A sum of squares for a Heisenberg magnet on a graph of six sites and nine bonds

Site i has spin sᵢ and spin vector Sᵢ (ħ = 1). Enclose the lowest eigenvalue E₀ of
  (a) H = S₁·S₂ + S₁·S₃ + S₂·S₃ + S₂·S₄ + S₃·S₄ + S₃·S₅ + S₃·S₆ + S₄·S₅ + S₄·S₆, with all spins 1/2
  (b) H = 2S₁·S₂ + 3S₁·S₃ + 3S₂·S₃ + 3S₂·S₄ + 2S₃·S₄ + 2S₃·S₅ + 2S₃·S₆ + 2S₄·S₅ + 2S₄·S₆, with all spins 1/2

Bounds are rounded outwards (lower ones down, upper ones up). Percentages come from the rounded numbers as printed.

(a) The aim is to write the energy as a constant plus squares A†A, whose means cannot be negative. Write [i j] for 4Sᵢ·Sⱼ. For spins ½, [i j]² = 3 − 2[i j] and [i j][j k] + [j k][i j] = 2[i k]. H is unchanged by the site permutation (5 6). Average the ground state over the group that this generates, and write ≃ between operators that then have equal means. Let K = 4H ≃ [1 2] + [1 3] + [2 3] + [2 4] + [3 4] + 2[3 5] + 2[4 5], and take
  A₁ = 3 + [1 3] − 2[1 4] − 2[3 4]
    A₁² = 36 + 12[1 3] − 24[1 4] − 24[3 4]
  A₂ = 4 + [2 4] + [3 4] + [4 5] + [4 6]
    A₂² = 28 + 6[2 4] + 6[3 4] + 6[4 5] + 6[4 6] + 2[2 3] + 2[2 5] + 2[2 6] + 2[3 5] + 2[3 6] + 2[5 6] ≃ 28 + 6[2 4] + 6[3 4] + 12[4 5] + 2[2 3] + 4[2 5] + 4[3 5] + 2[5 6]
  A₃ = 3[1 6] + 4[2 6]
    A₃² = 75 − 18[1 6] + 24[1 2] − 32[2 6] ≃ 75 − 18[1 5] + 24[1 2] − 32[2 5]
  A₄ = 8 + 2[1 3] + 2[2 3] + 3[3 4] + 2[3 5] + 2[3 6]
    A₄² = 139 + 24[1 3] + 24[2 3] + 30[3 4] + 24[3 5] + 24[3 6] + 8[1 2] + 12[1 4] + 8[1 5] + 8[1 6] + 12[2 4] + 8[2 5] + 8[2 6] + 12[4 5] + 12[4 6] + 8[5 6] ≃ 139 + 24[1 3] + 24[2 3] + 30[3 4] + 48[3 5] + 8[1 2] + 12[1 4] + 16[1 5] + 12[2 4] + 16[2 5] + 24[4 5] + 8[5 6]
Let W = 4A₁² + 24A₂² + 7A₃² + 8A₄², and compare it with the energy term by term:
operator | coefficient in W | in 240K
[1 2] | 7·24 + 8·8 = 232 | 240
[1 3] | 4·12 + 8·24 = 240 | 240
[2 3] | 24·2 + 8·24 = 240 | 240
[2 4] | 24·6 + 8·12 = 240 | 240
[3 4] | 4·(−24) + 24·6 + 8·30 = 288 | 240
[3 5] | 24·4 + 8·48 = 480 | 480
[4 5] | 24·12 + 8·24 = 480 | 480
[1 4] | 4·(−24) + 8·12 = 0 | 0
[2 5] | 24·4 + 7·(−32) + 8·16 = 0 | 0
[5 6] | 24·2 + 8·8 = 112 | 0
[1 5] | 7·(−18) + 8·16 = 2 | 0
1 | 4·36 + 24·28 + 7·75 + 8·139 = 2453 | 0
So 240K ≃ W − 2453 + 8[1 2] − 48[3 4] − 112[5 6] − 2[1 5]. As ⟨W⟩ ≥ 0 and each bracket is −3 or 1, 4E₀ ≥ (−2453 − 24 − 48 − 112 − 2)/240 = −2639/240 ≥ −10.9959.

For an upper bound, take 2a + 2b − c, where a = (1,2)(3,5)(4,6), b = (1,2)(3,6)(4,5), c = (1,5)(2,4)(3,6) are products of singlets (↑↓ − ↓↑)/√2. Between two of them, Sᵢ·Sⱼ is −3/4 or 3/4 times the overlap if their bonds link i to j in an odd or even number of steps, and otherwise 0. So
  ⟨a|H|a⟩ = (3/4)(−1 − 1 − 1) = −9/4
  ⟨a|b⟩ = 1/2, ⟨a|H|b⟩ = (3/8)(−1 + 1 − 1 − 1 − 1 − 1) = −3/2
  ⟨a|c⟩ = −1/4, ⟨a|H|c⟩ = (−3/16)(−1 + 1 − 1 − 1 + 1 − 1 − 1 − 1 − 1) = 15/16
  ⟨b|H|b⟩ = (3/4)(−1 − 1 − 1) = −9/4
  ⟨b|c⟩ = −1/2, ⟨b|H|c⟩ = (−3/8)(−1 − 1 − 1 − 1) = 3/2
  ⟨c|H|c⟩ = (3/4)(−1 − 1) = −3/2
and ⟨H⟩ = [4·(−9/4) + 8·(−3/2) − 4·(15/16) + 4·(−9/4) − 4·(3/2) − 3/2]/[4 + 8·(1/2) − 4·(−1/4) + 4 − 4·(−1/2) + 1] = −165/64 ≤ −2.5781.

Hence −2.7490 ≤ E₀ ≤ −2.5781, a gap of 6.6% of the trial energy's depth below the spectrum's mean (at 0). Numerically (uncertified) E₀ ≈ −2.6046, so the lower bound has 84% of the slack.

(b) Average as before. Let K = 4H ≃ 2[1 2] + 3[1 3] + 3[2 3] + 3[2 4] + 2[3 4] + 4[3 5] + 4[4 5], and take
  A₁ = 5 + [1 3] + [2 3] + [3 4] + [3 5] + [3 6]
    A₁² = 40 + 8[1 3] + 8[2 3] + 8[3 4] + 8[3 5] + 8[3 6] + 2[1 2] + 2[1 4] + 2[1 5] + 2[1 6] + 2[2 4] + 2[2 5] + 2[2 6] + 2[4 5] + 2[4 6] + 2[5 6] ≃ 40 + 8[1 3] + 8[2 3] + 8[3 4] + 16[3 5] + 2[1 2] + 2[1 4] + 4[1 5] + 2[2 4] + 4[2 5] + 4[4 5] + 2[5 6]
  A₂ = 3 + [1 2] + [1 3] + [2 3]
    A₂² = 18 + 6[1 2] + 6[1 3] + 6[2 3]
  A₃ = 3 + [1 2] − 2[1 6] − 2[2 6]
    A₃² = 36 + 12[1 2] − 24[1 6] − 24[2 6] ≃ 36 + 12[1 2] − 24[1 5] − 24[2 5]
  A₄ = 7 + 2[2 4] + [4 5] + [4 6]
    A₄² = 67 + 20[2 4] + 12[4 5] + 12[4 6] + 4[2 5] + 4[2 6] + 2[5 6] ≃ 67 + 20[2 4] + 24[4 5] + 8[2 5] + 2[5 6]
Let W = 6A₁² + 4A₂² + A₃² + 3A₄²:
operator | in W | in 24K
[1 2] | 6·2 + 4·6 + 12 = 48 | 48
[1 3] | 6·8 + 4·6 = 72 | 72
[2 3] | 6·8 + 4·6 = 72 | 72
[2 4] | 6·2 + 3·20 = 72 | 72
[3 4] | 6·8 = 48 | 48
[3 5] | 6·16 = 96 | 96
[4 5] | 6·4 + 3·24 = 96 | 96
[1 4] | 6·2 = 12 | 0
[1 5] | 6·4 − 24 = 0 | 0
[2 5] | 6·4 − 24 + 3·8 = 24 | 0
[5 6] | 6·2 + 3·2 = 18 | 0
1 | 6·40 + 4·18 + 36 + 3·67 = 549 | 0
So 24K ≃ W − 549 − 12[1 4] − 18[5 6] − 24[2 5]. Thus 4E₀ ≥ (−549 − 12 − 18 − 24)/24 = −201/8 = −25.125.

For an upper bound, take 4a − 3b + 4c − 2d, where a = (1,2)(3,5)(4,6), b = (1,6)(2,4)(3,5), c = (1,2)(3,6)(4,5), d = (1,3)(2,5)(4,6). So
  ⟨a|H|a⟩ = (3/4)(−2 − 2 − 2) = −9/2
  ⟨a|b⟩ = −1/2, ⟨a|H|b⟩ = (−3/8)(−2 − 3 − 2 − 2) = 27/8
  ⟨a|c⟩ = 1/2, ⟨a|H|c⟩ = (3/8)(−2 + 2 − 2 − 2 − 2 − 2) = −3
  ⟨a|d⟩ = 1/2, ⟨a|H|d⟩ = (3/8)(−2 − 3 + 3 − 2 − 2) = −9/4
  ⟨b|H|b⟩ = (3/4)(−3 − 2) = −15/4
  ⟨b|c⟩ = −1/4, ⟨b|H|c⟩ = (−3/16)(−2 + 3 − 3 − 3 + 2 − 2 − 2 − 2 − 2) = 33/16
  ⟨b|d⟩ = −1/4, ⟨b|H|d⟩ = (−3/16)(−2 − 3 + 3 − 3 − 2 − 2 + 2 + 2 − 2) = 21/16
  ⟨c|H|c⟩ = (3/4)(−2 − 2 − 2) = −9/2
  ⟨c|d⟩ = 1/4, ⟨c|H|d⟩ = (3/16)(−2 − 3 + 3 + 3 + 2 − 2 − 2 − 2 − 2) = −15/16
  ⟨d|H|d⟩ = (3/4)(−3 − 2) = −15/4
and ⟨H⟩ = [16·(−9/2) − 24·(27/8) + 32·(−3) − 16·(−9/4) + 9·(−15/4) − 24·(33/16) + 12·(21/16) + 16·(−9/2) − 16·(−15/16) + 4·(−15/4)]/[16 − 24·(−1/2) + 32·(1/2) − 16·(1/2) + 9 − 24·(−1/4) + 12·(−1/4) + 16 − 16·(1/4) + 4] = −705/128 ≤ −5.5078.

Hence −6.2813 ≤ E₀ ≤ −5.5078, a gap of 14% of the trial energy's depth below the spectrum's mean (at 0). Numerically E₀ ≈ −5.9240, so the upper bound has 54% of the slack.